Ground-state bootstrap of coupled anharmonic modes

On the whole of ℝ³, with ħ = 1, H = p_x² + 0.5p_y² + 0.5p_z² + V and
  V = x² + x⁴ − y² + 0.5y⁴ − 0.5z² + 0.5z⁴ + 0.1xy + xy²z + 0.5xyz².
Bound the ground energy E₀ on both sides.

Bounds, including derived ones, are rounded outwards (lower ones down, upper ones up). Widths, growth factors and percentages come from the printed numbers, and keep two significant digits.

The ground state is invariant under (x, y, z) → (−x, −y, −z). The partial derivatives of V are
  V_x = 4x³ + y²z + 0.5yz² + 2x + 0.1y
  V_y = 2xyz + 0.5xz² + 2y³ + 0.1x − 2y
  V_z = xy² + xyz + 2z³ − z
Stationarity, ⟨[H, O]⟩ = 0, gives
  O = xp_x: ⟨p_x²⟩ = 2⟨x⁴⟩ + 0.5⟨xy²z⟩ + 0.25⟨xyz²⟩ + ⟨x²⟩ + 0.05⟨xy⟩
  O = yp_y: ⟨p_y²⟩ = 2⟨xy²z⟩ + 0.5⟨xyz²⟩ + 2⟨y⁴⟩ + 0.1⟨xy⟩ − 2⟨y²⟩
  O = zp_z: ⟨p_z²⟩ = ⟨xy²z⟩ + ⟨xyz²⟩ + 2⟨z⁴⟩ − ⟨z²⟩
  O = 0.5xp_y − yp_x: −4⟨x³y⟩ + ⟨x²yz⟩ + 0.25⟨x²z²⟩ + ⟨xy³⟩ − ⟨y³z⟩ − 0.5⟨y²z²⟩ + 0.05⟨x²⟩ − 3⟨xy⟩ − 0.1⟨y²⟩ = 0
  O = 0.5xp_z − zp_x: −4⟨x³z⟩ + 0.5⟨x²y²⟩ + 0.5⟨x²yz⟩ + ⟨xz³⟩ − ⟨y²z²⟩ − 0.5⟨yz³⟩ − 2.5⟨xz⟩ − 0.1⟨yz⟩ = 0
So E₀ = ⟨ε⟩, with ε = 3x⁴ + 3xy²z + 1.5xyz² + 1.5y⁴ + 1.5z⁴ + 2x² + 0.2xy − 2y² − z².

Every state has ⟨O†O⟩ ≥ 0, and the ground state also has ⟨O†[H, O]⟩ ≥ 0, as O cannot lower its energy. For O = ∂_x + W, with a polynomial W, these are ⟨P⟩ ≥ 0 and ⟨N⟩ ≥ 0, where
  P = 0.5xV_x + W² − W_x, N = ½V_xx − 2WV_x + W_x² + 0.5W_y² + 0.5W_z², and likewise in the other variables, with their own ⟨p²⟩ from above as the first term of P.

From below:
  O = ∂_x + 1.3x + 0.3y + 0.5z: P₁ = 2x⁴ + 0.5xy²z + 0.25xyz² + 2.69x² + 0.83xy + 1.3xz + 0.09y² + 0.3yz + 0.25z² − 1.3
  O = ∂_y + 0.3x + 0.5y − 0.2z: P₂ = 2xy²z + 0.5xyz² + 2y⁴ + 0.09x² + 0.4xy − 0.12xz − 1.75y² − 0.2yz + 0.04z² − 0.5
  O = ∂_z + 0.5x − 0.2y + 0.7z: P₃ = xy²z + xyz² + 2z⁴ + 0.25x² − 0.2xy + 0.7xz + 0.04y² − 0.28yz − 0.51z² − 0.7
  ε − P₁ − 0.5P₂ − 0.5P₃ = x⁴ + xy²z + 0.5xyz² + 0.5y⁴ + 0.5z⁴ − 0.86x² − 0.73xy − 1.59xz − 1.235y² − 0.06yz − 1.015z² + 1.9
This equals −0.4 + vᵀGv, where the positive pivots of G's Gaussian elimination show that it is a sum of squares:
  v = (z², yz, y², xz, xy, x², 1), G = [0.5, 0, −0.01, 0, 0.23, −0.29, −0.5075; 0, 0.02, 0, 0.02, −0.01, −0.003, −0.03; −0.01, 0, 0.5, 0.51, 0, −0.08, −0.6175; 0, 0.02, 0.51, 0.58, 0.003, 0, −0.795; 0.23, −0.01, 0, 0.003, 0.16, 0, −0.365; −0.29, −0.003, −0.08, 0, 0, 1, −0.43; −0.5075, −0.03, −0.6175, −0.795, −0.365, −0.43, 2.3], pivots ≈ 0.50, 0.020, 0.50, 0.040, 0.047, 0.34, 0.055
Hence E₀ ≥ −0.4.

From above:
  O = ∂_x + 3.4x − 0.1y − 0.1z: N₄ = −27.2x⁴ + 0.8x³y + 0.8x³z − 6.8xy²z − 3.4xyz² + 0.2y³z + 0.3y²z² + 0.1yz³ − 7.6x² − 0.28xy + 0.4xz + 0.02y² + 0.02yz + 12.57
  O = ∂_y − 0.1x + 3.9y + 0.2z: N₅ = 0.4x²yz + 0.1x²z² + 0.4xy³ − 15.6xy²z − 4.7xyz² − 0.2xz³ − 15.6y⁴ − 0.8y³z + 0.02x² − 1.18xy + 0.96xz + 18.6y² + 0.8yz + 6.635
  O = ∂_z − 0.1x + 0.2y + 3.9z: N₆ = 0.2x²y² + 0.2x²yz − 0.4xy³ − 8.2xy²z − 7.8xyz² + 0.4xz³ − 0.8yz³ − 15.6z⁴ + 0.5xy − 0.2xz + 0.4yz + 10.8z² + 7.135
  −ε − 0.13N₄ − 0.102N₅ − 0.104N₆ = 0.536x⁴ − 0.104x³y − 0.104x³z − 0.0208x²y² − 0.0616x²yz − 0.0102x²z² + 0.0008xy³ + 0.328xy²z + 0.2326xyz² − 0.0212xz³ + 0.0912y⁴ + 0.0556y³z − 0.039y²z² + 0.0702yz³ + 0.1224z⁴ − 1.01404x² − 0.09524xy − 0.12912xz + 0.1002y² − 0.1258yz − 0.1232z² − 3.05291
This equals −3.9 + vᵀGv:
  v = (z², yz, y², xz, xy, x², 1), G = [0.1224, 0.0351, −0.057, −0.0106, 0.061, −0.064, −0.0616; 0.0351, 0.075, 0.0278, 0.0553, 0.082, −0.05, −0.0629; −0.057, 0.0278, 0.0912, 0.082, 0.0004, −0.071, 0.0501; −0.0106, 0.0553, 0.082, 0.1178, 0.0192, −0.052, −0.06456; 0.061, 0.082, 0.0004, 0.0192, 0.1212, −0.052, −0.04762; −0.064, −0.05, −0.071, −0.052, −0.052, 0.536, −0.50702; −0.0616, −0.0629, 0.0501, −0.06456, −0.04762, −0.50702, 0.84709], pivots ≈ 0.12, 0.065, 0.035, 0.024, 0.0079, 0.14, 0.036
Hence E₀ ≤ 3.9.

Give weight 1 to x, y and z and weight 2 to each momentum. Both conditions, for all O up to a total weight, and stationarity, for products of two such O, form a semidefinite program in the moments. Its least and greatest ⟨H⟩ bound E₀, and its duals are checked exactly. The width between the bounds is relative to the zero-point energy, E₀ − min V ≈ 3.51.

constraints | free moments | lower | upper | width | seconds
⟨V⟩ with position moments only | 21 | −1.7576 | none | — | 0.01
weight 2, without ⟨O†[H, O]⟩ ≥ 0 | 18 | 0.04 | none | — | 0.02
weight 2 (13 operators) | 18 | 0.04 | 3.52 | 0.99 | 0.04
weight 3 (32 operators) | 52 | 1.721 | 2.07 | 0.099 | 0.2
weight 4 (71 operators) | 109 | 1.75145 | 1.790 | 0.011 | 2
weight 5 (140 operators) | 225 | 1.752289 | 1.75268 | 1.1×10⁻⁴ | 38

Trial states give E₀ ≤ 1.791 (Hartree product) and E₀ ≤ 1.752302 (24 oscillator states a variable). The bootstrap's upper bound passes the first at weight 4.

With constraints left out at weight 4, each bound's distance from the opposite end of the best interval, [1.752289, 1.752302], grows by the factor in brackets:

restriction | lower | upper
⟨O†O⟩ only without momenta | 0.91 (×990) | 2.13 (×10)
⟨O†O⟩ only to weight 3 | 1.724 (×33) | 1.94 (×5.0)
no O of weight 4 acts on x | 1.7473 (×5.9) | 1.89 (×3.7)
no O of weight 4 acts on y | 1.731 (×25) | 1.96 (×5.5)
no O of weight 4 acts on z | 1.7431 (×11) | 1.92 (×4.4)

The same constraints bound other means. The further columns are uncertified.

mean of | certified at weight 4 | a loose optimum at weight 2, without ⟨O†[H, O]⟩ ≥ 0 | Hartree product state
x² | [0.3174, 0.3212] | 1.12 | 0.31
y² | [0.627, 0.688] | 2.61 | 0.60
z² | [0.476, 0.493] | 2.16 | 0.45
xy | [−0.060, −0.047] | −1.25 | 0 within 10⁻⁴
yz | [0.050, 0.082] | 1.77 | 0 within 10⁻⁴
xz | [−0.062, −0.051] | −1.19 | 0 within 10⁻⁴
x⁴ | [0.2805, 0.2864] | 1.34 | 0.26
p_x² | [0.8281, 0.8302] | 0.63 | 0.83

The variance of y is at least 0.627, so the dipole sum rule makes its polarizability at least 4 × 0.627² ≥ 1.572. A Gaussian with variances 0.3, 0.5 and 0.41 gives E₀ ≤ 1.881, above the best upper bound by 3.7% of the zero-point energy. The harmonic approximation min V + ½Σω, with min V ≈ −1.758 and ω ≈ 1.36, 4.37, 6.30, gives 4.257, which is provably too high.